Local energies for the Bose–Hubbard model on a tree of six sites

The bonds ⟨ij⟩ are 1–2, 2–3, 3–4, 3–5, 3–6. N bosons have H = −Σ t(bᵢ†bⱼ + bⱼ†bᵢ) + Σ U nᵢ(nᵢ − 1)/2. Enclose the lowest eigenvalue E₀ for
  (a) N = 2; t = 1; U = 8
  (b) N = 2; t = 1 on 1–2, 2–3 and 2 elsewhere; U = 4 on site 1, 8 on site 2 and −2 elsewhere

Bounds are rounded outwards (lower ones down, upper ones up). Percentages come from the rounded numbers as printed.

(a) Use the symmetric wavefunction ψ of the N positions, labelled by the sites' occupations. A hop from a site with n bosons then carries a factor n. No off-diagonal element is positive, so by Perron–Frobenius some ground state is nonnegative and has every symmetry. Up to the site permutations (4 5 6) and (4 5), the amplitudes (with their weights) are ψ₁ on 200000 (1), ψ₂ on 110000 (2), ψ₃ on 101000 (2), ψ₄ on 100100 (6), ψ₅ on 020000 (1), ψ₆ on 011000 (2), ψ₇ on 010100 (6), ψ₈ on 002000 (1), ψ₉ on 001100 (6), ψ₁₀ on 000200 (3), ψ₁₁ on 000110 (6). The weight w counts the configurations that share an amplitude, times N!/Π nᵢ!. H is symmetric for the squared norm Σ wψ², and ⟨H⟩ = Σ wψ(Hψ)/Σ wψ². On the amplitudes, H acts as
  (Hψ)₁ = 8ψ₁ − 2ψ₂
  (Hψ)₂ = −ψ₁ − ψ₃ − ψ₅
  (Hψ)₃ = −ψ₂ − 3ψ₄ − ψ₆
  (Hψ)₄ = −ψ₃ − ψ₇
  (Hψ)₅ = −2ψ₂ + 8ψ₅ − 2ψ₆
  (Hψ)₆ = −ψ₃ − ψ₅ − 3ψ₇ − ψ₈
  (Hψ)₇ = −ψ₄ − ψ₆ − ψ₉
  (Hψ)₈ = −2ψ₆ + 8ψ₈ − 6ψ₉
  (Hψ)₉ = −ψ₇ − ψ₈ − ψ₁₀ − 2ψ₁₁
  (Hψ)₁₀ = −2ψ₉ + 8ψ₁₀
  (Hψ)₁₁ = −2ψ₉
The row sums are 6, −3, −5, −2, 4, −6, −3, 0, −5, 6, −2, so E₀ ≥ −6 (Gershgorin).

For any positive ψ, the lowest level is a weighted average of the entry-by-entry ratios Hψ/ψ, as the overlap of ψ with that nonnegative ground state shows. So the least ratio is a lower bound (Barta), while ⟨H⟩ is an upper bound. ψ = (1, 2, 4, 2, 2, 5, 3, 3, 3, 1, 2) gives Hψ = (4, −7, −13, −7, 2, −18, −10, −4, −11, 2, −6), with ratios of about 4, −3.5, −3.25, −3.5, 1, −3.6, −3.33, −1.33, −3.67, 2, −3. The least gives E₀ ≥ −11/3 ≥ −3.6667, and ⟨H⟩ = (4 − 28 − 104 − 84 + 4 − 180 − 180 − 12 − 198 + 6 − 72)/(1 + 8 + 32 + 24 + 4 + 50 + 54 + 9 + 54 + 3 + 24) = −844/263 ≤ −3.2091.

ψ = (2, 6, 13, 7, 5, 17, 10, 9, 10, 2, 6) gives Hψ = (4, −20, −44, −23, −6, −57, −34, −22, −33, −4, −20), with ratios of about 2, −3.33, −3.38, −3.29, −1.2, −3.35, −3.4, −2.44, −3.3, −2, −3.33. The least gives E₀ ≥ −17/5 = −3.4, and ⟨H⟩ = (8 − 240 − 1144 − 966 − 30 − 1938 − 2040 − 198 − 1980 − 24 − 720)/(4 + 72 + 338 + 294 + 25 + 578 + 600 + 81 + 600 + 12 + 216) = −2318/705 ≤ −3.2879.

Hence −3.4 ≤ E₀ ≤ −3.2879, a gap of 3.4% of the trial energy's depth below the best unsymmetrized configuration (at 0). Numerically (uncertified) E₀ ≈ −3.2994, so the lower bound has 90% of the slack.

(b) Now
  (Hψ)₁ = 4ψ₁ − 2ψ₂
  (Hψ)₂ = −ψ₁ − ψ₃ − ψ₅
  (Hψ)₃ = −ψ₂ − 6ψ₄ − ψ₆
  (Hψ)₄ = −2ψ₃ − ψ₇
  (Hψ)₅ = −2ψ₂ + 8ψ₅ − 2ψ₆
  (Hψ)₆ = −ψ₃ − ψ₅ − 6ψ₇ − ψ₈
  (Hψ)₇ = −ψ₄ − 2ψ₆ − ψ₉
  (Hψ)₈ = −2ψ₆ − 2ψ₈ − 12ψ₉
  (Hψ)₉ = −ψ₇ − 2ψ₈ − 2ψ₁₀ − 4ψ₁₁
  (Hψ)₁₀ = −4ψ₉ − 2ψ₁₀
  (Hψ)₁₁ = −4ψ₉
The row sums are 2, −3, −8, −3, 4, −9, −4, −16, −9, −6, −4, so E₀ ≥ −16.

ψ = (1, 1, 2, 1, 1, 2, 1, 6, 3, 2, 2) gives Hψ = (2, −4, −9, −5, 2, −15, −8, −52, −25, −16, −12), with ratios of about 2, −4, −4.5, −5, 2, −7.5, −8, −8.67, −8.33, −8, −6. The least gives E₀ ≥ −26/3 ≥ −8.6667, and ⟨H⟩ = (2 − 8 − 36 − 30 + 2 − 60 − 48 − 312 − 450 − 96 − 144)/(1 + 2 + 8 + 6 + 1 + 8 + 6 + 36 + 54 + 12 + 24) = −590/79 ≤ −7.4683.

ψ = (1, 1, 2, 1, 1, 4, 2, 13, 6, 4, 3) gives Hψ = (2, −4, −11, −6, −2, −28, −15, −106, −48, −32, −24), with ratios of about 2, −4, −5.5, −6, −2, −7, −7.5, −8.15, −8, −8, −8. The least gives E₀ ≥ −106/13 ≥ −8.1539, and ⟨H⟩ = (2 − 8 − 44 − 36 − 2 − 224 − 180 − 1378 − 1728 − 384 − 432)/(1 + 2 + 8 + 6 + 1 + 32 + 24 + 169 + 216 + 48 + 54) = −4414/561 ≤ −7.8680.

Hence −8.1539 ≤ E₀ ≤ −7.8680, a gap of 4.9% of the trial energy's depth below the best unsymmetrized configuration (at −2). Numerically E₀ ≈ −7.9610, so the lower bound has 67% of the slack.